Raising a lower bound with T1 and T2 operators, a few at a time: 4 electrons in 4 orbitals of TiF(CO)₃⁻ with its Ti–C7 bond stretched to 2.70 Å

TiF(CO)₃⁻, tetrahedral at the metal, with its Ti–C7 bond stretched from 1.97 to 2.70 Å. Bond lengths in Å: Ti–C3, Ti–C5 1.97; C3–O4, C5–O6 1.15. We keep 4 electrons in 4 delocalized RHF/6-31G orbitals, named by their main parts, and freeze the other 70. Filled in the mean field: 1 = π(C3–Ti–C5), 2 = σ(C3–Ti–C5). Empty: 3 = π*(Ti–C3–O4) − π*(Ti–C5–O6), 4 = π*(Ti–C3–O4) + π*(Ti–C5–O6).

Let a_p and b_p remove an up and a down electron from orbital p, and E_pq = a_p†a_q + b_p†b_q. Then H = Σ h_pq E_pq + ½ Σ (pq|rs) (E_pq E_rs − δ_qr E_ps) is defined by these rounded integrals, with h_pq = h_qp and (pq|rs) = (qp|rs) = (rs|pq). Any others are set to zero. That can drop small repulsion integrals, apart from their mean field, which we add to h. With that and the rounding, this H is only a model of the active space. Energies are in millihartree.
h11 = −1082, h22 = −1073, h33 = −754, h44 = −876, h14 = −178, h23 = 137
(11|11) = 338, (11|22) = 319, (11|33) = 320, (11|44) = 352, (22|22) = 359, (22|33) = 307, (22|44) = 355, (33|33) = 351, (33|44) = 348, (44|44) = 409
(12|12) = 29, (13|13) = 61, (14|14) = 88, (23|23) = 70, (24|24) = 21, (34|34) = 83
(11|14) = 30, (11|23) = −19, (22|14) = 67, (22|23) = −66, (33|14) = −2, (44|14) = 63, (44|23) = −48
(12|13) = 33, (12|24) = −12, (12|34) = −41, (13|24) = −32, (13|34) = −63, (14|23) = −71, (24|34) = 29

E₀ is the lowest energy of this finite-basis H for 4 electrons with total spin 0. ⟨H⟩ is linear in the moments γ_pq = ⟨E_pq⟩ and Γ(pq|rs) = ⟨E_pq E_rs⟩ − δ_qr γ_ps, the spin-free one- and two-electron reduced density matrices (RDMs). As H is real, we can take the state to be real, with γ_pq = γ_qp and Γ(pq|rs) = Γ(rs|pq) = Γ(qp|sr). Minimizing ⟨H⟩ over all values of the moments that meet a chosen set of necessary conditions is a semidefinite program, and gives a lower bound (the variational 2-RDM method, or bootstrap).

Our operators are the excitations E_pq, the triplet excitations M_pq = √6 b_p†a_q, the singlet pairs S_pq = b_q a_p + b_p a_q, the triplet pairs T_pq = √6 a_q a_p, the hole pairs S† and T†, and c_p = √2 a_p and c†. The square roots only clear fractions. Averaging a state over all directions of its spin leaves γ and Γ unchanged, so we always do so, for trial states too. Then γ and Γ determine the averages of our operators' products, through ⟨a_p†a_q⟩ = γ_pq/2, ⟨a_p†b_r†b_s a_q⟩ = [2Γ(pq|rs) + Γ(ps|rq)]/6 and ⟨a_p†a_r†a_s a_q⟩ = [Γ(pq|rs) − Γ(ps|rq)]/6, and the same with a and b exchanged.

The N-representability conditions that we impose are:
- Sum rules, two for the number of electrons and one for the total spin: Σ γ_pp = 4, Σ_r Γ(pq|rr) = 3γ_pq and Σ_r Γ(pr|rq) = 0.
- The square O†O has ⟨O†O⟩ ≥ 0 for every real combination O of the operators in a chosen basis, so that their moment matrix ⟨A†B⟩ is positive semidefinite. It has a block for each type of operator, and the constant 1 counts as type E. Complete blocks give the P (S, T), Q (S†, T†) and G (E, M) conditions.

For a cubic operator O, the three-body terms cancel in the anticommutator {O†, O} = O†O + OO†, which we take as its square. So ⟨{O†, O}⟩ ≥ 0 is one more condition on the same moments (Erdahl). Cubic operators in the basis get blocks of their own, with entries ⟨{A†, B}⟩. The blocks Ec and Ma hold the products E_pq c_r (spin 1/2) and M_pq a_r (spin 3/2), and if complete they give the T2 condition. Sc and Ta hold S_pq c_r (spin 1/2) and T_pq a_r (spin 3/2), and give T1. Not all are independent, as S_pq c_r + S_qr c_p + S_rp c_q = 0.

This H is small enough to diagonalize, so we do that first. To make a trial state, we take the main kets of the exact lowest state, and optimize and round their amplitudes. This trial state, which we don't normalize, gives an upper bound. In its kets, pq creates the singlet pair a_p†b_q† + a_q†b_p†, and pp creates a_p†b_p†.
ψ = 500|11 22⟩ − 57|11 33⟩ − 57|22 44⟩ − 48|22 33⟩ − 38|12 34⟩ + 29|11 23⟩ − 25|11 44⟩ + 20|33 44⟩ + 17|14 23⟩ + 11|14 22⟩ − 8|23 44⟩ − 5|14 33⟩
Its energy is U ≈ −2443.414, and its correlation energy, counted from its first ket, is 48. The orbitals hold 1.92, 1.93, 0.09 and 0.07 electrons, each rounded separately. By the gap we mean U minus the lower bound, and by a gain or loss a rise or fall of the lower bound. We also use E₀ to judge our progress and decide when to stop.

We start with every linear and quadratic operator in the basis. The bound is then −2445.077.

At each step we look for single operators or small groups that would rule out the current minimizer, and shortlist them, mainly by cheap estimates that use ψ. We try each candidate by solving again, and keep the one that raises the bound most per operator. Those that we show or work through are picked afterwards: the winner, and a sample that favours large gains and violations. Choices are made before rounding, and ties or very near ties are broken arbitrarily. Gains, losses and computed bounds follow from the rounded gaps, so a very small gain or loss shows as zero. Moments, matrix entries, weights and other diagnostics are each rounded from unrounded values, so they can disagree in the last digits, or show as zero when small. Numbers are computed in floating point unless they are called proved. Proved bounds are rounded outwards, and the windows between them come from the printed numbers, as do percentages. By the minimizer we mean the optimal moments, taken near their analytic centre if they aren't unique.

The dual solution is a certificate: it writes ⟨H⟩ as the bound plus nonnegative terms, such as weighted squares. A term's slack is its value in ψ, so the slacks add up to the gap and show where the bound, or ψ, falls short. In a tight certificate, an operator's square can therefore have a large weight only if the operator nearly annihilates ψ. A certificate's split into squares isn't unique, so squares that we quote in different places can come from different splits. If a square averages to −v at the minimizer, forcing it up to zero should raise the bound by about kv²/2, where k is its stiffness. A new operator often gains more than that, since it allows other squares too. One extra solve gives the stiffness of every square: 1/k = gᵀ(∇²Φ)⁻¹g, where g is the gradient of that average with respect to the independent moments, and Φ = −μ Σ log det is the interior-point solver's barrier, summed over the blocks and scalar inequalities, at the central path's point with μ = gap/200.

Step 1. The gap is 1.663. We try 22 candidates, and show 9.
Terms with most slack, taking at most one from each block: the square of E14 − 0.82 E23 − 0.3 E33 + 0.59 + … with weight 125 has 0.43; the square of M12 + 0.93 M21 − 0.9 M34 − 0.89 M43 + … with weight 8.2 has 0.17.
(a) The minimizer has Γ(33|44) = 0.090 (0.04 in ψ), γ11 = 1.92, γ33 = 0.086, Γ(11|33) = 0.080, Γ(11|44) = 0.026, Γ(13|13) = −0.181, Γ(13|31) = −0.054, Γ(14|41) = 0.012 and Γ(34|43) = −0.020. For O = M31a4 − 0.1 M13a4,
⟨{O†, O}⟩ = [3γ33 − 2Γ(11|33) + Γ(11|44) − Γ(13|31) − Γ(14|41) − 2Γ(33|44) − Γ(34|43)] + 0.01[3γ11 − 2Γ(11|33) − 2Γ(11|44) − Γ(13|31) − Γ(14|41) + Γ(33|44) − Γ(34|43)] + 0.6Γ(13|13) = 0.006 + 0.057 − 0.109 = −0.046, against 0.012 in ψ.
Adding M13a4 and M31a4 would give the enlarged matrix the lowest eigenvalue −0.046, whose eigenvector's square has stiffness 430, which suggests a gain of 0.45. They gain 0.254, though neither helps alone.
(b) The minimizer has Γ(11|44) = 0.026 (0.045 in ψ) and γ44 = 0.079 (0.069 in ψ). For A = S11c4 and B = S33c4,
⟨{A†, A}⟩ = 8 − 8γ11 − 4γ44 + 4Γ(11|11) + 4Γ(11|44) = 0.011
⟨{A†, B}⟩ = 4Γ(13|13) = −0.73, ⟨{B†, B}⟩ = 8 − 8γ33 − 4γ44 + 4Γ(33|33) + 4Γ(33|44) = 7.58
So O = A + 0.1B has ⟨{O†, O}⟩ = −0.059, against 0.016 in ψ.
Adding S11c4 and S33c4 would give eigenvalue −0.058 and stiffness 250, so we expect 0.42. They gain 0.236, though neither helps alone.
(c) For O = E31c4 + 0.1 E13c4,
⟨{O†, O}⟩ = [2γ33 + Γ(11|44) + 2Γ(13|31) − Γ(33|44)] + 0.01[2γ11 − Γ(11|44) + 2Γ(13|31) + Γ(33|44)] + 0.4Γ(13|13) = 0.000 + 0.038 − 0.072 = −0.034, against 0.016 in ψ.
Adding E13c4 and E31c4 would give eigenvalue −0.033 and stiffness 440, so we expect 0.24. They gain 0.258, though neither helps alone.
Gains from other candidates: M12a3 and M31a2 → 0.236; M21a4 → 0.012; S11c2, S13c4 and S33c2 → 0.308; S11c2 and S33c2 → 0.254; S22c3 → 0.012; S33c1 and S44c1 → 0.092.
We keep E13c4 and E31c4. To see why E31c4 and E13c4 go together, note that (E31c4)†|22 33⟩ = (E13c4)†|11 22⟩. These kets have amplitudes −48 and 500 in ψ, so they cancel in the adjoint of E31c4 + 0.096 E13c4. Its square averages to 0.016 in ψ, against 0.051 for E31c4 alone. The new certificate has E13c4 in the square of E31c4 + 0.09 E13c4, with weight 14.

Step 2. The gap is 1.405. We try 31 candidates, and show 7.
The minimizer has Γ(33|44) = 0.057 (0.042 in ψ) and Γ(13|31) = −0.066 (−0.062 in ψ; coefficient 61 in ⟨H⟩, counting every term with this moment). For A = E31c4, B = E13c4 and C = E31c1,
⟨{A†, A}⟩ = 2γ33 + Γ(11|44) + 2Γ(13|31) − Γ(33|44) = 0.02981
⟨{A†, B}⟩ = 2Γ(13|13) = −0.3330, ⟨{B†, B}⟩ = 2γ11 − Γ(11|44) + 2Γ(13|31) + Γ(33|44) = 3.72
⟨{A†, C}⟩ = Γ(11|14) − Γ(13|34) − Γ(14|33) = 0.038, ⟨{B†, C}⟩ = 0, ⟨{C†, C}⟩ = γ33 + Γ(11|11) − Γ(11|33) = 1.87
So O = A + 0.09B − 0.02C has ⟨{O†, O}⟩ = −0.00077, against 0.015 in ψ.
Adding E31c1 would give eigenvalue −0.00077 and stiffness 35000, so we expect 0.010. It gains 0.011.
Other candidates:
add | lowest eigenvector of the enlarged matrix | eigenvalue −v | eigenvector's square in ψ | k | kv²/2 | gain
E21c1 | E31c4 + 0.2 E21c1 + 0.09 E13c4 | −0.0050 | 0.010 | 7200 | 0.090 | 0.067
M12a3, M21a3 | 0.9 M12a3 + 0.5 M21a3 | −0.011 | 0.0065 | 400 | 0.024 | 0.030
M12a4, M21a4, M22a3, M42a4 | 0.6 M21a4 + 0.6 M12a4 + 0.4 M22a3 − 0.3 M42a4 | −0.024 | 0.0069 | 550 | 0.16 | 0.166
S11c3, S14c3, S22c3 | 0.8 S22c3 − 0.5 S11c3 + 0.4 S14c3 | −0.026 | 0.0077 | 350 | 0.12 | 0.119
S11c3, S14c3, S22c3, S34c1, S44c2 | 0.7 S22c3 − 0.5 S11c3 + 0.3 S14c3 − 0.3 S34c1 + … | −0.031 | 0.0049 | 570 | 0.27 | 0.397
S11c4, S22c4 | 0.9 S11c4 − 0.5 S22c4 | −0.015 | 0.0087 | 230 | 0.026 | 0.030
We keep S11c3, S14c3, S22c3, S34c1 and S44c2. The new certificate has S11c3 in the square of S34c1 − 0.79 S44c2 + 0.78 S11c3 − 0.75 S22c3 + …, with weight 7.7, and its cross terms with S11c3 supply −24 of the coefficient −126 of Γ(13|34) in ⟨H⟩.

Step 3. The gap is 1.008. We try 37 candidates, and show 13.
Terms with most slack: the square of E14 − 0.82 E23 − 0.29 E33 + 0.59 + … with weight 121 has 0.31; the square of M14 − M23 + 0.47 M33 + 0.4 M44 + … with weight 15 has 0.09.
(a) The minimizer has Γ(22|33) = 0.066 (0.076 in ψ) and γ33 = 0.0890 (0.0860 in ψ). For A = S24c1, B = S33c2, C = S14c2 and D = S11c2,
⟨{A†, A}⟩ = 4 − 2γ11 − 2γ22 − 2γ44 + Γ(11|22) + Γ(11|44) + 2Γ(22|44) + 2Γ(24|42) = −0.004
⟨{A†, B}⟩ = −2Γ(13|43) = 0.005, ⟨{B†, B}⟩ = 8 − 4γ22 − 8γ33 + 4Γ(22|33) + 4Γ(33|33) = 0.056
⟨{A†, C}⟩ = −2 + γ11 + γ22 + γ44 − Γ(11|44) + Γ(12|21) − Γ(14|41) − Γ(22|44) − Γ(24|42) = 0.020, ⟨{B†, C}⟩ = 4Γ(13|43) = −0.009, ⟨{C†, C}⟩ = 4 − 2γ11 − 2γ22 − 2γ44 + Γ(11|22) + 2Γ(11|44) + 2Γ(14|41) + Γ(22|44) = 0.08
⟨{A†, D}⟩ = 2γ14 − 2Γ(11|14) − 2Γ(12|24) − 2Γ(14|22) = −0.08, ⟨{B†, D}⟩ = 4Γ(13|13) = −0.69, ⟨{C†, D}⟩ = −4γ14 + 4Γ(11|14) + 2Γ(14|22) = 0.22, ⟨{D†, D}⟩ = 8 − 8γ11 − 4γ22 + 4Γ(11|11) + 4Γ(11|22) = 7.43
So O = A + 0.9B − 0.3C + 0.1D has ⟨{O†, O}⟩ = −0.029, against 0.018 in ψ.
Adding S11c2, S14c2, S24c1 and S33c2 would give eigenvalue −0.020 and stiffness 700, so we expect 0.14. They gain 0.391.
(b) The minimizer has Γ(33|44) = 0.055 (0.042 in ψ) and Γ(11|44) = 0.039 (0.045 in ψ). For A = E31c4, B = E32c3 and C = E13c4,
⟨{A†, A}⟩ = 2γ33 + Γ(11|44) + 2Γ(13|31) − Γ(33|44) = 0.0320
⟨{A†, B}⟩ = Γ(12|43) = 0.0409, ⟨{B†, B}⟩ = 2γ33 + Γ(22|33) + 2Γ(23|32) − Γ(33|33) = 0.20
⟨{A†, C}⟩ = 2Γ(13|13) = −0.3448, ⟨{B†, C}⟩ = −Γ(14|23) = −0.294, ⟨{C†, C}⟩ = 2γ11 − Γ(11|44) + 2Γ(13|31) + Γ(33|44) = 3.72
So O = A − 0.1B + 0.09C has ⟨{O†, O}⟩ = −0.00082, against 0.013 in ψ.
Adding E32c3 would give eigenvalue −0.0011 and stiffness 5600, so we expect 0.003. It gains 0.003.
Gains from other candidates: E21c1 → 0.009; E31c1 → 0.002; E34c1 → 0.008; M12a3, M21a2 and M41a4 → 0.066; M12a3, M21a2 and M42a3 → 0.147; S11c2, S24c1 and S33c2 → 0.192; S12c4 → 0.009; S14c2 → 0.037; S24c1 → 0.035; S33c2 → 0.076; S44c3 → 0.058.
We keep S11c2, S14c2, S24c1 and S33c2. Note that S33c2|22 33⟩ = S11c2|11 22⟩. These kets have amplitudes −48 and 500 in ψ, so they cancel in S33c2 + 0.096 S11c2. Its square averages to 0.016 in ψ, against 0.086 for S33c2 alone. The new certificate has S11c2 in the square of S14c2 − 0.73 S33c2 + 0.44 S11c3 − 0.07 S11c2 + …, with weight 34, and its cross terms with S11c2 supply 15 of the coefficient 61 of Γ(13|13) in ⟨H⟩.

Step 4. The gap is 0.617. We try 13 candidates, and show 5.
Slack in each block or other part of the certificate, leaving out any that rounds to zero: E 0.24, M 0.04, S 0.13, S† 0.12, Sc 0.09.
The minimizer has γ33 = 0.0892 (0.0860 in ψ) and Γ(14|32) = −0.063 (−0.055 in ψ; coefficient −142 in ⟨H⟩). For A = S23c4, B = S33c1 and C = S23c1,
⟨{A†, A}⟩ = 4 − 2γ22 − 2γ33 − 2γ44 + 2Γ(22|33) + Γ(22|44) + 2Γ(23|32) + Γ(33|44) = 0.1133
⟨{A†, B}⟩ = 2Γ(14|32) = −0.1252, ⟨{B†, B}⟩ = 8 − 4γ11 − 8γ33 + 4Γ(11|33) + 4Γ(33|33) = 0.2106
⟨{A†, C}⟩ = −2γ14 + Γ(14|22) + Γ(14|33) = 0.0005, ⟨{B†, C}⟩ = −4γ23 + 2Γ(11|23) + 4Γ(23|33) = −0.0934, ⟨{C†, C}⟩ = 4 − 2γ11 − 2γ22 − 2γ33 + Γ(11|22) + Γ(11|33) + 2Γ(22|33) + 2Γ(23|32) = 0.1131
So O = A + 0.9B + 0.7C has ⟨{O†, O}⟩ = −0.0030, against 0.014 in ψ.
Adding S23c1, S23c4 and S33c1 would give eigenvalue −0.0015 and stiffness 1900, so we expect 0.002. They gain 0.002, though none of them helps alone.
Other candidates:
add | eigenvector | −v | in ψ | k | kv²/2 | gain
M11a3, M21a4, M41a2 | 0.8 M21a4 + 0.6 M11a3 + 0.04 M41a2 | −0.00039 | 0.0020 | 14000 | 0.001 | 0.001
M11a4, M32a4, M33a4 | 0.9 M33a4 − 0.4 M11a4 − 0.3 M32a4 | −0.0049 | 0.0044 | 2500 | 0.030 | 0.034
M31a3, M32a4, M33a4 | 0.7 M33a4 − 0.6 M32a4 + 0.4 M31a3 | −0.0043 | 0.0040 | 1600 | 0.015 | 0.015
S44c3 | 0.6 S22c3 − 0.5 S44c2 − 0.4 S14c3 − 0.06 S44c3 + … | −0.0056 | 0.00050 | 2900 | 0.045 | 0.061
We keep S44c3. Note that (S14c2)†|12 34⟩ = −0.5 (S44c3)†|11 22⟩ and (S14c2)†|14 23⟩ = (S44c3)†|11 22⟩. In ψ, |12 34⟩, |14 23⟩ and |11 22⟩ have amplitudes −38, 17 and 500, so they cancel in the adjoint of S14c2 − 0.072 S44c3. Its square averages to 0.041 in ψ, against 0.081 for S14c2 alone. The new certificate has S44c3 in the square of S14c3 − 0.78 S22c3 − 0.73 S14c2 + 0.07 S44c3 + …, with weight 15.

Step 5. The gap is 0.556. We try 9 candidates, and show 8.
The minimizer has Γ(22|23) = 0.121 (0.116 in ψ; coefficient −132 in ⟨H⟩). For A = M21a2, B = M21a3, C = M22a4 and D = M31a2,
⟨{A†, A}⟩ = 3γ22 − Γ(11|22) − 2Γ(12|21) − 3Γ(22|22) = 0.033
⟨{A†, B}⟩ = Γ(11|23) − Γ(12|31) − 3Γ(22|23) = −0.0676, ⟨{B†, B}⟩ = 3γ22 − 2Γ(11|22) + Γ(11|33) − Γ(12|21) − Γ(13|31) − 2Γ(22|33) − Γ(23|32) = 0.155
⟨{A†, C}⟩ = 2Γ(12|24) + Γ(14|22) = −0.035, ⟨{B†, C}⟩ = Γ(12|34) − Γ(14|32) = 0.139, ⟨{C†, C}⟩ = 3γ22 − 3Γ(22|22) − Γ(22|44) − 2Γ(24|42) = 0.161
⟨{A†, D}⟩ = 3γ23 − 2Γ(11|23) − Γ(12|31) − 3Γ(22|23) = −0.34, ⟨{B†, D}⟩ = −3Γ(23|23) = 0.66, ⟨{C†, D}⟩ = Γ(13|24) + 2Γ(14|23) = 0.65, ⟨{D†, D}⟩ = 3γ33 + Γ(11|22) − 2Γ(11|33) − Γ(12|21) − Γ(13|31) − 2Γ(22|33) − Γ(23|32) = 5.53
So O = A + 0.7B − 0.5C + 0.04D has ⟨{O†, O}⟩ = −0.015, against 0.0033 in ψ.
Adding M21a2, M21a3, M22a4 and M31a2 would give eigenvalue −0.0091 and stiffness 2000, so we expect 0.083. They gain 0.074.
Other candidates:
add | eigenvector | −v | in ψ | k | kv²/2 | gain
M21a2, M21a3, M22a4, M31a2, M42a3 | 0.8 M21a2 + 0.4 M21a3 − 0.3 M22a4 − 0.2 M42a3 + … | −0.011 | 0.0007 | 2200 | 0.13 | 0.158
M21a2, M21a3, M41a4 | 0.9 M21a2 − 0.4 M41a4 + 0.3 M21a3 | −0.0073 | 0.0044 | 3000 | 0.080 | 0.063
M21a2, M21a3, M42a3 | 0.9 M21a2 − 0.4 M42a3 + 0.4 M21a3 | −0.0072 | 0.0048 | 3100 | 0.080 | 0.067
S22c4, S23c1, S23c4, S24c3, S33c4 | 0.6 S24c3 − 0.5 S23c4 + 0.4 S22c4 + 0.4 S23c1 + … | −0.013 | 0.0023 | 1400 | 0.12 | 0.150
S22c4, S23c4, S24c3 | 0.9 S24c3 − 0.3 S23c4 + 0.3 S22c4 | −0.0074 | 0.0047 | 2700 | 0.074 | 0.063
S22c4, S23c4, S24c3, S44c1 | 0.6 S24c3 − 0.6 S23c4 + 0.4 S22c4 − 0.3 S44c1 | −0.011 | 0.0068 | 1500 | 0.091 | 0.070
S23c1, S24c3 | S24c3 − 0.3 S23c1 | −0.00058 | 0.0035 | 7900 | 0.001 | 0.001
We keep M21a2, M21a3, M22a4, M31a2 and M42a3. Note that M21a2|11 23⟩ = −M31a2|11 22⟩. These kets have amplitudes 29 and 500 in ψ, so they cancel in M21a2 + 0.058 M31a2. Its square averages to 0.013 in ψ, against 0.033 for M21a2 alone. The new certificate has M31a2 in the square of M21a2 − 0.39 M42a3 + 0.27 M21a3 + 0.04 M31a2 + …, with weight 31.

Step 6. The gap is 0.398. We try 10 candidates, and show 6.
Terms with most slack: the square of E14 − 0.81 E23 − 0.23 E32 + 0.41 + … with weight 85 has 0.15; the square of S34 − 0.23 S13 − 0.17 S12 − 0.03 S24 with weight 122 has 0.05; the square of S14c2 + 0.86 S22c3 − 0.36 S24c1 − 0.19 S11c3 + … with weight 23 has 0.042.
add | eigenvector | −v | in ψ | k | kv²/2 | gain
M11a4 | 0.7 M21a2 − 0.7 M11a4 − 0.3 M22a4 − 0.2 M42a3 + … | −0.0011 | 0.00014 | 27000 | 0.016 | 0.018
M12a3 | 0.9 M21a2 − 0.3 M12a3 − 0.3 M42a3 + 0.2 M21a3 + … | −0.00040 | 0.00033 | 50000 | 0.004 | 0.008
M23a4 | 0.8 M21a2 + 0.4 M22a4 − 0.4 M42a3 + 0.04 M23a4 + … | −0.0028 | 0.00032 | 7300 | 0.029 | 0.033
M31a3 | M21a2 + 0.3 M31a3 − 0.08 M42a3 + 0.07 M22a4 + … | −0.00038 | 0.00026 | 76000 | 0.005 | 0.010
M41a4 | 0.9 M21a2 − 0.5 M41a4 + 0.1 M22a4 + 0.03 M31a2 + … | −0.00072 | 0.00040 | 16000 | 0.004 | 0.010
S13c2, S22c4, S24c3 | 0.8 S13c2 + 0.6 S24c3 + 0.2 S22c4 | −0.000065 | 0.0014 | 38000 | <0.001 | 0.000
We keep M23a4.

Step 7. The gap is 0.365. We try 9 candidates, and show 6.
add | eigenvector | −v | in ψ | k | kv²/2 | gain
M11a4 | 0.7 M11a4 + 0.6 M21a2 + 0.3 M21a3 + 0.3 M22a4 + … | −0.00054 | 0.00034 | 95000 | 0.014 | 0.017
M31a3 | 0.7 M42a3 + 0.5 M31a3 − 0.4 M21a2 − 0.2 M22a4 + … | −0.00051 | 0.00037 | 56000 | 0.007 | 0.013
M32a4 | 0.8 M42a3 + 0.5 M32a4 − 0.3 M21a2 − 0.09 M22a4 + … | −0.0015 | 0.00042 | 37000 | 0.042 | 0.038
M33a4 | 0.7 M33a4 − 0.6 M21a2 + 0.3 M42a3 + 0.2 M22a4 + … | −0.00058 | 0.00038 | 62000 | 0.010 | 0.017
M41a4 | 0.6 M21a2 − 0.6 M42a3 + 0.4 M41a4 + 0.2 M22a4 + … | −0.00032 | 0.00022 | 140000 | 0.007 | 0.013
S22c1, S33c1, S44c1 | 0.8 S44c1 − 0.6 S33c1 − 0.04 S22c1 | −0.00029 | 0.0018 | 18000 | 0.001 | 0.001
We keep M32a4. The new certificate has M32a4 in the square of M21a2 − 0.74 M42a3 − 0.32 M32a4 + 0.18 M21a3 + …, with weight 48, and its cross terms with M32a4 supply −62 of the coefficient −142 of Γ(14|32) in ⟨H⟩.

With 19 operators added, the bound is −2443.741 and the gap is 0.327. We stop here, after trying two more steps and undoing them, because they gain little per operator. The first one's best candidate, M11a4, would gain only 0.003. Adding many operators at once and pruning them gives no better small group.

To judge what completing one block would gain, we can add up kv²/2 over the negative eigenvectors that it would have at the last minimizer:
block | lowest eigenvalue | Σ kv²/2 | gain
Ec | −0.0034 | 0.14 | 0.271
Ma | −0.00029 | 0.001 | 0.005
Sc | −0.00032 | 0.001 | 0.005
Ta | 0 | 0 | 0.000
Completing every cubic block would leave a gap of 0.056.

To see which of the first 6 choices still matter, we take each out of the final basis in turn:
operators | gain when added | loss if removed now
E13c4, E31c4 | 0.258 | 0.000
S11c3, S14c3, S22c3, S34c1, S44c2 | 0.397 | 0.552
S11c2, S14c2, S24c1, S33c2 | 0.391 | 0.216
S44c3 | 0.061 | 0.004
M21a2, M21a3, M22a4, M31a2, M42a3 | 0.158 | 0.229
M23a4 | 0.033 | 0.062

Call an orbital full if it holds over 1.5 electrons in ψ, empty if under 0.5, and otherwise half-full. This is what the bound loses when a whole class of operators is taken out of the basis, leaving aside the constant and any linear operators:
block | takes electrons from | puts them into | operators | loss
Ec | empty, empty | full | 1 | 0.000
Ec | empty, full | empty | 1 | 0.000
Ma | full, full | full | 1 | 0.176
Ma | empty, full | full | 2 | 0.199
Ma | empty, empty | full | 1 | 0.062
Ma | full, full | empty | 1 | 0.085
Ma | empty, full | empty | 2 | 0.149
Sc | full, full, full | – | 1 | 0.101
Sc | empty, full, full | – | 4 | 0.319
Sc | empty, empty, full | – | 4 | 0.563
Sc | empty, empty, empty | – | 1 | 0.004

A cheaper search takes the candidate with the highest score per operator at each step, without trying the others. Let −v be the lowest eigenvalue that the candidate's block would have at the minimizer, and s the average in ψ of that eigenvector's square. To offset the factors √6, we divide the violations in blocks Ma and Ta by 1.5 before comparing them. From the same start, each score picks up to 17 operators, and stops sooner if it finds no candidate that fits. These are its picks, and the gap after each:
By the violation v: S11c2 and S33c2 → 1.409; S13c4 → 1.355; S44c2 → 1.242; S14c2 → 1.078; S24c1 → 0.971; S14c3 → 0.835; S11c3 → 0.685; S22c3 → 0.617; S44c3 → 0.556; S22c4, S23c4, S24c3 and S44c1 → 0.486; S33c4 → 0.396; S12c3 → 0.388; S22c1 → 0.350.
By the relative violation v/(v + s): M13a4 and M31a4 → 1.409; M11a2 → 1.358; M42a4 → 1.262; M41a3 → 1.114; M43a4 → 0.886; M11a3 → 0.835; M12a4 → 0.685; M21a4 → 0.617; M41a2 → 0.556; M21a2, M21a3, M22a4 and M31a2 → 0.482; M32a4 → 0.398; M42a3 → 0.389; M23a4 → 0.327.
By their product v²/(v + s): S11c2 and S33c2 → 1.409; S11c3, S14c3, S22c3 and S44c2 → 1.068; S13c4 → 0.902; S24c1 → 0.816; S44c3 → 0.663; S13c2, S23c1, S33c1 and S44c1 → 0.545; S22c1 → 0.485; S14c2 → 0.384; S22c4 → 0.369; S23c4 → 0.351.
By the estimate kv²/2, capped at gap × v/(v + s): M13a4 and M31a4 → 1.409; M32a3, M41a3 and M43a4 → 0.993; M42a4 → 0.886; M12a4 → 0.816; M41a2 → 0.695; M11a3 → 0.644; M21a4 → 0.556; M21a2, M21a3 and M42a3 → 0.489; M31a2 → 0.417; M23a4 → 0.365; M32a4 → 0.327; M11a4 → 0.326.
The search above, which also tried larger groups, left 0.398 after 17 operators.

The sum-of-squares certificate for the conditions that we chose, rounded to rational numbers and verified in exact arithmetic, proves E₀ ≥ −2443.741. These are some of its main squares:
weight | operator | slack
174 | S34 − 0.18 S12 − 0.17 S13 − 0.07 S24 | 0.041
106 | E14 − 0.59 E23 − 0.2 E32 + 0.34 + … | 0.177
63 | S34c1 + 0.8 S14c3 − 0.34 S33c2 + 0.21 S11c3 + … | 0.007
48 | M21a2 − 0.74 M42a3 − 0.32 M32a4 + 0.18 M21a3 + … | 0.034
26 | S14c2 + 0.44 S11c3 + 0.36 S24c1 − 0.32 S33c2 + … | 0.002
16 | S14c3 + 0.82 S44c2 − 0.48 S24c1 − 0.48 S33c2 + … | 0.001
Since S14c3 takes an electron from the nearly empty orbital 4, and its adjoint puts an electron into the nearly full π(C3–Ti–C5), both nearly annihilate ψ, and its square averages to only 0.081 there.

With the trial state, we have proved −2443.741 ≤ E₀ ≤ −2443.414, a window of 0.327, or 0.68% of ψ's correlation energy. Our earlier diagonalization gave E₀ ≈ −2443.421, so the lower bound is off by 0.320 and the upper by 0.007.